A particle in a heptomino

· A · · ·
B C D E F
G · · · ·

A to G are unit squares. Bound the lowest eigenvalue λ of the continuum −∇² in the lettered region, with ψ = 0 on its walls. How much does λ rise when one square is removed?

Bounds, including those on each rise, are rounded outwards (lower ones down, upper ones up). Gaps and rises come from the printed bounds.

Enlarging the region lowers λ, so the enclosing 5×3 box gives λ ≥ π²(1/25 + 1/9) ≥ 1.491. Rounding it into a disc of the same area 7 also lowers it (Faber–Krahn), so λ ≥ 2.4048²π/7 ≥ 2.595. Along a wall-to-wall chord of length ℓ, the kinetic energy is at least π²/ℓ² per unit probability. Summed over the axis-parallel chords through a point, 1/ℓ² is 1/25 + 1/4 = 29/100 in B and C; 1/25 + 1 = 26/25 in D, E and F; 1/4 + 1 = 5/4 in A and G. So λ ≥ 29π²/100 ≥ 2.862.

The inscribed 5×1 rectangle BCDEF gives λ ≤ 26π²/25 ≤ 10.27. A better trial state mixes the normalized ground states of three rectangles, each extended by zero: u₁ on BCDEF (5×1, level 10.27), u₂ on AC (1×2, level 12.34) and u₃ on BG (1×2, level 12.34). Where they overlap, (∫uᵢuⱼ, ∫∇uᵢ·∇uⱼ) is (0.273, 0.785) for u₁u₂; (0.104, 0.300) for u₁u₃. These are rounded to the safe side, and ψ = 10u₁ + 5u₂ + 2u₃ has ∫ψ² ≥ 160.46 and ∫|∇ψ|² ≤ 1475.36, so λ ≤ 9.195.

Hersch's method gives each shared edge its own number p, and adds p∫ψ² over that edge to the energy on one side and −p∫ψ² on the other, which changes nothing in total. Each square then separates into intervals with these Robin coefficients at their ends (∞ at walls), and λ is at least the lowest square's level. The table gives each interval's two coefficients and its ground state, with rounded constants and coordinates measured within the square, and adds up the exact levels, each rounded down.

square | x ends: ground state | y ends: ground state | level ≥
A | (∞, ∞): sin(πx) | (−1.9, ∞): sinh(1.80(1−y)) | 9.86 − 3.24 = 6.62
B | (∞, −0.4): sin(1.26x) | (1.9, ∞): sin(2.27(1−y)) | 1.59 + 5.14 = 6.73
C | (0.4, 1.7): cos(1.25x − 0.31) | (∞, 1.9): sin(2.27y) | 1.55 + 5.14 = 6.69
D | (−1.7, 1.8): sinh(1.70(1−x) + 1.8) | (∞, ∞): sin(πy) | −2.88 + 9.86 = 6.98
E | (−1.8, 1.9): sinh(1.80(1−x) + 1.8) | (∞, ∞): sin(πy) | −3.24 + 9.86 = 6.62
F | (−1.9, ∞): sinh(1.80(1−x)) | (∞, ∞): sin(πy) | −3.24 + 9.86 = 6.62
G | (∞, ∞): sin(πx) | (∞, −1.9): sinh(1.80y) | 9.86 − 3.24 = 6.62

Hence λ ≥ 6.62, set by A, E, F and G. Subdividing tightens this. Each row below uses the optimal p on its grid for the lower bound, and Rayleigh–Ritz with piecewise biquadratic functions for the upper one. Graded parts grow as 1:3:5:… from both ends.

parts per side | numbers p | functions | lower | upper | gap/upper | time
1 | 6 | 13 | 6.71 | 7.98 | 16% | 5 ms
2 equal | 40 | 81 | 7.05 | 7.86 | 10% | 10 ms
4 equal | 192 | 385 | 7.39 | 7.78 | 5.0% | 20 ms
8 equal | 832 | 1665 | 7.57 | 7.75 | 2.3% | 60 ms
8 graded | 832 | 1665 | 7.649 | 7.731 | 1.1% | 60 ms
16 graded | 3456 | 6913 | 7.704 | 7.729 | 0.32% | 0.3 s

The certificate's 6.62 closes 77% of the gap between the chords' 2.862 and the upper bound 7.729.

Removing a square can only raise λ. The same method encloses the new level, here for five of the squares, favouring the well-occupied ones, beside the (uncertified) probability that each held before. Rises are measured from [7.704, 7.729].

removed | probability | lower | upper | rise
A | 11% | 9.334 | 9.359 | 20% to 22%
B, which cuts off G | 21% | 9.342 | 9.367 | 20% to 22%
C, which cuts off A and BG | 57% | 10.96 | 10.97 | 41% to 43%
D, which cuts off EF | 8.4% | 8.626 | 8.669 | 11% to 13%
E, which cuts off F | 0.4% | 7.729 | 7.771 | at most 0.87%